A moment hierarchy for spins 5/2 on a 12-site fragment of the body-centred cubic lattice

All 12 sites have spin s = 5/2. H = Σ J Sᵢ·Sⱼ over 16 bonds:
J = 1 on 1–2, 1–3, 2–4, 2–5, 2–6, 3–5, 3–6, 3–8, 5–10, 7–10, 7–11, 8–10, 8–11, 9–11, 10–12, 11–12
It has 2.2×10⁹ states and 8 site symmetries. Enclose its ground-state energy E₀.

Bounds, including those in the coupled state's steps, are rounded outwards (lower ones down, upper ones up). Gaps and percentages come from the printed bounds.

Luttinger–Tisza. As a matrix, J + diag(μ) ⪰ 0 for μ = 2 on {1,6,7,12}, 4 on {2,3,10,11}, 1 on {4,9} and 3 on {5,8}. Then H + ½Σ μSᵢ² is a sum of squares, and E₀ ≥ −½Σ μ s(s+1) = −½(4×2×8.75 + 4×4×8.75 + 2×1×8.75 + 2×3×8.75) ≥ −140.00. With s² instead, unentangled states have ⟨H⟩ ≥ −100.00.

Or split H into solvable pieces and their symmetry images, and add up the minima. S(A) sums the spins on the sites A:
  S₂·S(1,4,5,6) ≥ −(5/2)×(10 + 1) = −27.5; likewise S₁₁·S(7,8,9,12)
  S₃·S(1,5,6,8) ≥ −(5/2)×(10 + 1) = −27.5; likewise S₁₀·S(5,7,8,12)
So E₀ ≥ −2×27.5 − 2×27.5 = −110. Luttinger–Tisza's optimum would make S₂·S(1,4,5,6) ≈ −35.0, below its minimum.

From above, couple spins of sizes a and b to c (a ⊗ b → c), step by step. In a coupled state Sᵢ acts as gᵢS(A) (projection theorem), with g = 1 at first. Joining A to B adds the energy K times the product S(A)·S(B), where K = Σ J gᵢgⱼ over the bonds between them:
  Align S(1,4,5,6) to 10: g = 1/4.
  Align S(7,9,12) to 15/2: g = 1/3.
  Align S(10,11) to 5: g = 1/2.
  S(1,4,5,6) with S₂, 10 ⊗ 5/2 → 15/2: product (63.75 − 110 − 8.75)/2 = −27.5, K = 4×1×(1/4) = 1, energy −27.5; g scales by (110 − 27.5)/63.75 = 22/17 and −5/17.
  S(1,2,4,5,6) with S₈, 15/2 ⊗ 5/2 → 10: product (110 − 63.75 − 8.75)/2 = 18.75, K = 0, energy 0; g scales by (63.75 + 18.75)/110 = 3/4 and 1/4.
  S(1,2,4,5,6,8) with S₃, 10 ⊗ 5/2 → 15/2: product (63.75 − 110 − 8.75)/2 = −27.5, K = 3×1×(33/136) + 1×(1/4) = 133/136, energy −7315/272; g scales by (110 − 27.5)/63.75 = 22/17 and −5/17.
  S(1…6,8) with S(7,9,12), 15/2 ⊗ 15/2 → 15: product (240 − 63.75 − 63.75)/2 = 56.25, K = 0, energy 0; g scales by 1/2 and 1/2.
  S(1…9,12) with S(10,11), 15 ⊗ 5 → 10: product (110 − 240 − 30)/2 = −80, K = 1×(363/2312)×(1/2) + 5×1×(1/6)×(1/2) + 2×1×(11/68)×(1/2) > 0.6569, energy < −52.55.
So E₀ ≤ −27.5 − 7315/272 − 52.55 < −106.94, with S = 10.

Matrix-product states of spin 10 keeping 10, 30 and 100 multiplets (2 s) certify E₀ ≤ −108.87, −108.9065 and −108.9066. From below, minimize ⟨H⟩ over moments that obey ⟨O†O⟩ ≥ 0 for O in a growing span of operators, and two commutator conditions that any ground state meets. Quadratics are Sᵢ·Sⱼ, Sᵢ×Sⱼ and the symmetric traceless tensors SᵢᵃSⱼᵇ (also with i = j). Gaps are relative to the best trial energy, −108.9066:
  the identity and the 12 spins, which is Luttinger–Tisza with the best μ (26 moments, <0.1 s): E₀ ≥ −140.00, gap 29%
  + quadratics on the 16 bonds (188 moments, <0.1 s): E₀ ≥ −110.54, gap 1.5%
  + quadratics on 38 pairs within distance 2 (483 moments, 0.2 s): E₀ ≥ −109.09, gap 0.17%
  + quadratics on all 66 pairs (654 moments, 0.4 s): E₀ ≥ −108.971, gap 0.059%
  + ⟨[H, Sᵢ·Sⱼ×Sₖ]⟩ = 0 (654 moments, 0.4 s): E₀ ≥ −108.963, gap 0.052%
  + ⟨[O†, [H, O]]⟩ ≥ 0 (654 moments, 1 s): E₀ ≥ −108.956, gap 0.045%
  + Sᵢ(Sⱼ·Sₖ) and Sᵢ·Sⱼ×Sₖ on connected sites (2210 moments, 5 s): E₀ ≥ −108.9098, gap 0.0029%
So −9.07582 ≤ E₀/12 ≤ −9.07555. Entanglement gains at least −100 + 108.9066 = 8.9066, and the enclosure's width, 0.0032, is 0.036% of that.

The quadratics gain 31.029 in reaching −108.971. That bound falls to −111.33 (8% of the gain lost) without Sᵢ·Sⱼ, falls to −130.05 (68% of the gain lost) without Sᵢ×Sⱼ and barely changes without the tensors.

Uncertified mean ⟨Sᵢ·Sⱼ⟩ in the last relaxation (trial state in brackets), for 30 of the 66 pairs:
  distance 1: −6.86 (−6.86) on 4 pairs like 1–2, −6.89 (−6.89) on 4 pairs like 1–3, −6.93 (−6.93) on 2 pairs like 2–4, −6.65 (−6.65) on 2 pairs like 2–5, −6.76 (−6.76) on 2 pairs like 3–5, −6.60 (−6.60) on 2 pairs like 3–8
  distance 2: 6.14 (6.14) on 4 pairs like 1–4
  distance 3: −5.72 (−5.72) on 4 pairs like 1–10
  distance 4: 5.76 (5.76) on 4 pairs like 1–7
  distance 5: −5.50 (−5.50) on 2 pairs like 2–9
The pieces' gap of 1.0% arises as the trial state's unrounded correlations give S₂·S(1,4,5,6) ≈ −27.30 against −27.5 and S₃·S(1,5,6,8) ≈ −27.16 against −27.5.

With ⟨H⟩ at most the trial energy, quadratics and commutators certify that in any ground state ⟨Sᵢ·Sⱼ⟩, averaged over the 2 pairs like 3–8, is in [−6.65, −6.55], below the unentangled limit −6.25. Likewise 109.1 ≤ S(S+1) ≤ 110.4, so the total spin is 10. As no loop is frustrated, Lieb–Mattis agrees.